A lower bound worked in full for singlet dibromocarbene (CBr₂), (4e, 3o)

The model geometry, chosen for the singlet, is C2v, with these bond lengths in Å: each C–Br 1.88. Angle: Br1–C–Br2 110°. H is the Coulomb Hamiltonian of 4 electrons in the 3 natural orbitals of a ¹A₁ CASSCF/cc-pVDZ solution, with 36 inner orbitals (14 a₁, 5 a₂, 4 b₁, 13 b₂) kept full.

Orbitals (C2v labels; main atomic weights):
1 (b₁): π(C–Br); Br 4p 85%, C 2p 15%
2 (a₁): on C; C 2s 60%, C 2p 37%
3 (b₁): π*(C–Br); C 2p 81%, Br 4p 14%

With E_pq = Σ_σ a†_pσ a_qσ, and leaving out the constant energy of the nuclei and inner orbitals, H = Σ h_pq E_pq + ½ Σ (pq|rs)(E_pq E_rs − δ_qr E_ps). The integrals below, rounded to whole millihartrees (mEh), define this finite model, whose lower bounds say nothing about the continuum. Those not related to them by permutation symmetry are zero.
h₁₁ = −1342, h₂₂ = −1695, h₃₃ = −1411, h₁₃ = 176
(11|11) = 308, (22|22) = 634, (33|33) = 582, (11|22) = 272, (11|33) = 295, (22|33) = 561
(12|12) = 9, (13|13) = 44, (23|23) = 106
(11|13) = 2, (12|23) = −27, (13|22) = −102, (13|33) = −107

Enclose its lowest singlet energy E by a trial state and a certificate short enough to check.

Energy bounds are rounded outwards (lower ones down, upper ones up), and floors on eigenvalues are rounded down. Gaps come from the printed energies.

The determinant Φ with occupations |220⟩ has E₀ = 2h₁₁ + 2h₂₂ + (11|11) + (22|22) + 4(11|22) − 2(12|12) = −4062. These orthogonal functions have its spin:
E₃₂²Φ/2, with coupling to Φ (23|23) = 106, lies −2h₂₂ + 2h₃₃ − (22|22) + (33|33) − 4(11|22) + 4(11|33) + 2(12|12) − 2(13|13) = 538 above it
E₃₁²Φ/2, with coupling to Φ (13|13) = 44, lies −2h₁₁ + 2h₃₃ − (11|11) + (33|33) − 4(11|22) + 4(22|33) + 2(12|12) − 2(23|23) = 1098 above it
On Φ and these, H − E₀ has the lower triangle [0; 106, 538; 44, 9, 1098]. The coefficients 1, −0.19, −0.04 give E ≤ −4062 − 22.4846/1.0377 ≤ −4083.66. Full CI, which is numerically exact, gives E ≤ −4083.673, so the correlation energy E₀ − E is 21.673 mEh.

On 4 electrons, H is a sum over pairs of K = (h + h′)/3 + v, where h and h′ act on the pair's two electrons and v is their repulsion. A singlet has on average 3 singlet and 3 triplet pairs. Each costs at least K's lowest eigenvalue for its spin (the D condition). The normalized pair 11 has 2×(−1342)/3 + 308 = −586.7, and 12 has (−1342 − 1695)/3 + 272 ± 9. Here are K's blocks, as rounded lower triangles, each with a floor on its eigenvalues that was proved by exact elimination.
Singlet 11, 13, 22, 33: [−586.7; 85.8, −578.7; 9.0, −38.2, −496.0; 44.0, −68.4, 106.0, −358.7] ≥ −688.1
Singlet 12, 23: [−731.3; −70.3, −368.3] ≥ −744.5
Triplet 12, 23: [−749.3; 16.3, −580.3] ≥ −750.9
Triplet 13: at least −666.7
So E ≥ −3×744.5 − 3×750.9 = −4486.2, a gap of 1857% of the correlation energy.

Holes give the Q condition. The full shell has the Fock elements F₁₁ = −1342 + 308 + 2×272 − 9 + 2×295 − 44 = 47, F₂₂ = −1695 + 634 + 2×272 − 9 + 2×561 − 106 = 490, F₃₃ = −1411 + 582 + 2×295 − 44 + 2×561 − 106 = 733 and F₁₃ = −106, and the energy tr(h + F) = −3178. Its 2 holes have −F for h and the same repulsion, and form one singlet pair.
Singlet 11, 13, 22, 33: [214.00; 152.74, −441.00; 9.00, −38.18, −346.00; 44.00, −1.41, 106.00, −884.00] ≥ −905.68
Singlet 12, 23: [−256.00; −23.00, −556.00] ≥ −557.76
So E ≥ −3178 − 905.68 = −4083.68, which is exact but for rounding, since any state of one pair is allowed.